Ten impenetrable particles of unequal masses

Point particles of masses 2, 3, 2, 3, 6, 6, 3, 3, 4 and 6 keep that order in a hard box of length 1. H = −Σ(1/mᵢ)∂ᵢ², and ψ vanishes at every contact, so this is a billiard in a 10-simplex. Bound its ground energy E, in units of π².

Bounds are rounded outwards (lower ones down, upper ones up). Percentages come from the printed bounds.

Equal masses m are free fermions with E = 385/m, and adding mass lowers E, so 385/6 ≤ E ≤ 385/2.

Let s₀, …, s₁₀ be the gaps. Their product φ is positive, and its local energy Hφ/φ, whose minimum is a lower bound (Barta), is 1/(s₀s₁) + 2/(3s₁s₂) + 1/(s₂s₃) + 2/(3s₃s₄) + 1/(3s₄s₅) + 1/(3s₅s₆) + 2/(3s₆s₇) + 2/(3s₇s₈) + 1/(2s₈s₉) + 1/(3s₉s₁₀). Apply AM–GM with the weights (8, 4, 6, 5, 4, 4, 5, 5, 4, 5)/50. The resulting monomial is least at s = (8, 12, 10, 11, 9, 8, 9, 10, 9, 9, 5)/100, so π²E ≥ 8×50³/(5⁵·8¹⁶·9³⁶·10²⁰·11¹¹·12²²·15¹⁵·16¹²·24⁸·30⁵)^(1/50), or E ≥ 70.05.

Dropping the kinetic energy of every (k + 1)-th particle turns it into a wall that may stand anywhere. A block between walls costs e/length², and by Hölder the blocks together cost at least (Σ∛e)³. Unequal blocks are triangles and tetrahedra, certified by finite elements. Their e and all cube roots are rounded down.

k | frozen particles | blocks' masses and e | cost
1 | 1, 3, 5, 7, 9 | (3) 1/3; (3) 1/3; (6) 1/6; (3) 1/3; (6) 1/6 | (0.693 + 0.693 + 0.550 + 0.693 + 0.550)³ ≥ 32.12
1 | 2, 4, 6, 8, 10 | (2) 1/2; (2) 1/2; (6) 1/6; (3) 1/3; (4) 1/4 | (0.793 + 0.793 + 0.550 + 0.693 + 0.629)³ ≥ 41.34
2 | 1, 4, 7, 10 | (3, 2) 2.062; (6, 6) 5/6; (3, 4) 1.450 | (1.272 + 0.941 + 1.131)³ ≥ 37.39
2 | 2, 5, 8 | (2) 1/2; (2, 3) 2.062; (6, 3) 1.214; (4, 6) 1.031 | (0.793 + 1.272 + 1.066 + 1.010)³ ≥ 71.00
2 | 3, 6, 9 | (2, 3) 2.062; (3, 6) 1.214; (3, 3) 5/3; (6) 1/6 | (1.272 + 1.066 + 1.185 + 0.550)³ ≥ 67.56
3 | 1, 5, 9 | (3, 2, 3) 5.325; (6, 3, 3) 3.752; (6) 1/6 | (1.746 + 1.553 + 0.550)³ ≥ 57.02
3 | 2, 6, 10 | (2) 1/2; (2, 3, 6) 4.415; (3, 3, 4) 4.237 | (0.793 + 1.640 + 1.618)³ ≥ 66.47
3 | 3, 7 | (2, 3) 2.062; (3, 6, 6) 3.054; (3, 4, 6) 3.419 | (1.272 + 1.450 + 1.506)³ ≥ 75.57
3 | 4, 8 | (2, 3, 2) 6.265; (6, 6, 3) 3.054; (4, 6) 1.031 | (1.843 + 1.450 + 1.010)³ ≥ 79.67

Each particle moves in k of its k + 1 rows, so E ≥ 32.12 + 41.34 ≥ 73.46, E ≥ (37.39 + 71.00 + 67.56)/2 ≥ 87.97 and E ≥ (57.02 + 66.47 + 75.57 + 79.67)/3 ≥ 92.91. From above, try Πsᵃ, with a power a for each gap.

gap | adjacent Σ1/m | a | Σ(1/m)/(2a − 1) | mean s
s₀ | 1/2 | 3/2 | 1/4 | 4/43.5 = 0.092
s₁ | 1/2 + 1/3 = 5/6 | 7/4 | 1/3 | 4.5/43.5 = 0.103
s₂ | 1/3 + 1/2 = 5/6 | 7/4 | 1/3 | 4.5/43.5 = 0.103
s₃ | 1/2 + 1/3 = 5/6 | 7/4 | 1/3 | 4.5/43.5 = 0.103
s₄ | 1/3 + 1/6 = 1/2 | 3/2 | 1/4 | 4/43.5 = 0.092
s₅ | 1/6 + 1/6 = 1/3 | 5/4 | 2/9 | 3.5/43.5 = 0.080
s₆ | 1/6 + 1/3 = 1/2 | 3/2 | 1/4 | 4/43.5 = 0.092
s₇ | 1/3 + 1/3 = 2/3 | 3/2 | 1/3 | 4/43.5 = 0.092
s₈ | 1/3 + 1/4 = 7/12 | 3/2 | 7/24 | 4/43.5 = 0.092
s₉ | 1/4 + 1/6 = 5/12 | 5/4 | 5/18 | 3.5/43.5 = 0.080
s₁₀ | 1/6 | 1 | 1/6 | 3/43.5 = 0.069

With Σ(2a + 1) = 43.5 and the fourth column's sum, Dirichlet's integral gives π²E ≤ 42.5×41.5×(73/24)/4. A polynomial factor improves on it:

degree | terms | E ≤ | excess over 92.91 | time
0 | 1 | 135.9 | 46% | 7 ms
1 | 11 | 135.2 | 46% | 8 ms
2 | 66 | 125.1 | 35% | 20 ms
3 | 286 | 122.6 | 32% | 0.2 s

So 92.91 ≤ E ≤ 122.6, where the lower bound is that of k = 3. The last trial state has the mean gaps (0.088, 0.105, 0.106, 0.106, 0.090, 0.078, 0.090, 0.097, 0.094, 0.083, 0.063).